Pairing of 38 active spin-½ fermions in momentum shells of a periodic square: quasi-spin bounds

The model keeps seven levels at ε = 0, 1, 2, 4, 5, 8, 9 (in model units), with room for Ω = 1, 4, 4, 4, 8, 4, 4 time-reversed pairs. All 38 spin-½ fermions are paired (seniority 0). With p_j pairs in level j, and S₊ = Σ S_j₊ creating a pair in any state,
H = 2 p₂ + 4 p₃ + 8 p₄ + 10 p₅ + 16 p₆ + 18 p₇ − G S₊S₋, G = 0.15.
Bound the lowest energy E in this sector.

Bounds are rounded outwards (lower ones down, upper ones up), and the terms that go into them to the safe side. Gaps come from the printed numbers, unless stated otherwise.

The levels are quasi-spins 1/2, 2, 2, 2, 4, 2, 2, with S_j₊S_j₋ = p_j(Ω_j − p_j + 1). The Fermi sea p = (1, 4, 4, 4, 6, 0, 0) gives E ≤ 116 − 0.15·(1·1 + 4·1 + 4·1 + 4·1 + 6·3) = 111.35. The total quasi-spin is ≤ 29/2, so its Casimir gives S₊S₋ ≤ 19·11 = 209 and E ≥ 116 − 0.15·209 = 84.65. The state φ that attains 209 fills each level to 19/29, and has energy (19/29)·272 − 31.35 ≤ 146.857.

Schur complement. The state φ draws 19 of 29 places without replacement, so its energy variance is (19·10/28)·[3456/29 − (272/29)²] ≤ 211.7208. Orthogonal to φ the quasi-spin is ≤ 27/2, so S₊S₋ ≤ 18·10 and H ≥ 116 − 0.15·180 = 89. With φ's energy rounded down, the lower root of (146.8568 − E)(89 − E) = 211.7208 gives E ≥ 85.546.

Cauchy–Schwarz. Here the hole ordering S₊S₋ = S₋S₊ + 9 does better. With weights w = 0.012, 0.056, 0.069, 0.127, 0.328, 0.204, 0.204 of sum 1, S₋S₊ ≤ Σ S_j₋S_j₊/w_j, so H ≥ Σ f_j(p_j) − 1.35 with convex f_j:
f₁ = −(0.15/0.012)(p + 1)(1 − p), increments 12.500
f₂ = 2 p − (0.15/0.056)(p + 1)(4 − p), increments −3.357, 2.000, 7.357, 12.714
f₃ = 4 p − (0.15/0.069)(p + 1)(4 − p), increments −0.348, 4.000, 8.348, 12.696
f₄ = 8 p − (0.15/0.127)(p + 1)(4 − p), increments 5.638, 8.000, 10.362, 12.724
f₅ = 10 p − (0.15/0.328)(p + 1)(8 − p), increments 7.256, 8.171, 9.085, 10.000, 10.915, 11.829, 12.744, 13.659
f₆ = 16 p − (0.15/0.204)(p + 1)(4 − p), increments 14.529, 16.000, 17.471, 18.941
f₇ = 18 p − (0.15/0.204)(p + 1)(4 − p), increments 16.529, 18.000, 19.471, 20.941
The 19 smallest increments end at 12.724 (next: 12.744) and give p = (1, 4, 4, 4, 6, 0, 0), so E ≥ 0 + 8 + 16 + 32 + 53.5975 − 2.9412 − 2.9412 − 1.35 ≥ 102.365.

Barta. No off-diagonal element of H is positive, so E is at least the least local energy Hψ/ψ of any ψ > 0. With the amplitude Π x_j^p_j on each placement of the 19 pairs, Hψ/ψ = Σ 2ε_j p_j − G[19 + (Σ p_j/x_j)(Σ (Ω_j − p_j) x_j)]. For x = 1, 0.88, 0.76, 0.6, 0.42, 0.099, 0.099, the five lowest of the 3,118 fillings p and the highest are
(1, 4, 4, 4, 6, 0, 0): 116 − 0.15·(19 + 31.761·1.632) ≥ 105.374
(0, 0, 3, 0, 8, 4, 4): 228 − 0.15·(19 + 103.8031·7.68) ≥ 105.568
(0, 1, 2, 0, 8, 4, 4): 226 − 0.15·(19 + 103.6237·7.56) ≥ 105.640
(1, 0, 2, 0, 8, 4, 4): 224 − 0.15·(19 + 103.4873·7.44) ≥ 105.658
(0, 2, 1, 0, 8, 4, 4): 224 − 0.15·(19 + 103.4443·7.44) ≥ 105.706
(0, 0, 3, 4, 8, 0, 4): 196 − 0.15·(19 + 70.0657·5.676) ≥ 133.496
So E ≥ 105.374.

Pair vibrations (RPA). Close the lowest five levels, with 21 pairs and energy 136. Let b = S_j₋/√Ω_j above and S_j₊/√Ω_j below. Then b†b is at most the number of excitations and [b, b†] ≤ 1, so Bogoliubov's sum of squares for true bosons, if stable, still bounds H from below. The modes solve
1/z + 4/(z − 2) + 4/(z − 4) + 4/(z − 8) + 8/(z − 10) + 4/(16 − z) + 4/(18 − z) = 1/0.15.
At z = 12.7315 the left side is at most 0.07855 + 0.37274 + 0.45812 + 0.84540 + 2.92880 + 1.22381 + 0.75923 < 1/0.15, so this chemical potential is stable, and the roots below that are ≤ 0.0941, 2.4013, 4.5802, 8.4353 and 12.7315. Their shifts from the closed levels give the zero-point energy, and the two missing pairs count at the chemical potential, so E ≥ 136 − 2·12.7315 − (0.0941 − 0) − (2.4013 − 2) − (4.5802 − 4) − (8.4353 − 8) − (12.7315 − 10) ≥ 106.294.

The projected BCS state (S₁₊ + 0.83 S₂₊ + 0.67 S₃₊ + 0.34 S₄₊ + 0.18 S₅₊ + 0.026 S₆₊ + 0.019 S₇₊)¹⁹|0⟩/19! has a squared norm of about 1.09×10⁻¹³, the t¹⁹ coefficient of (1 + t) (1 + 0.6889 t)⁴ (1 + 0.4489 t)⁴ (1 + 0.1156 t)⁴ (1 + 0.0324 t)⁸ (1 + 0.000676 t)⁴ (1 + 0.000361 t)⁴. It has ⟨p⟩ ≈ 0.991, 3.95, 3.92, 3.71, 6.13, 0.193, 0.105 and, from unrounded values, Σ 2ε_j⟨p_j⟩ ≤ 119.54741 and ⟨S₊S₋⟩ ≥ 71.1765, so E ≤ 119.54741 − 0.15·71.1765 ≤ 108.8710. Barta's least and greatest local energies Hψ/ψ for a converged ψ > 0 (3,118 components, 0.2 s) give 108.8023 ≤ E ≤ 108.8024, with ⟨p⟩ ≈ 0.991, 3.95, 3.92, 3.70, 6.14, 0.191, 0.107. That upper bound is a gain of 2.5476 on the sea, of which this projected state misses 2.7%.

The column G = 0.15 gives the gap from each lower bound above to 108.8024, as a share of that gain. The other two use their own gains, and retuned, unrounded bounds.
method | G = 0.0375 | G = 0.15 | G = 0.6 | time
Casimir | 5569% | 948% | 89% | <1 ms
Schur | 7437% | 913% | 65% | <1 ms
Cauchy–Schwarz | 1329% | 253% | 50% | 0.2 s
Barta | 401% | 135% | 7.4% | 90 ms
bosons | 209% | 98% | 50% | 0.2 s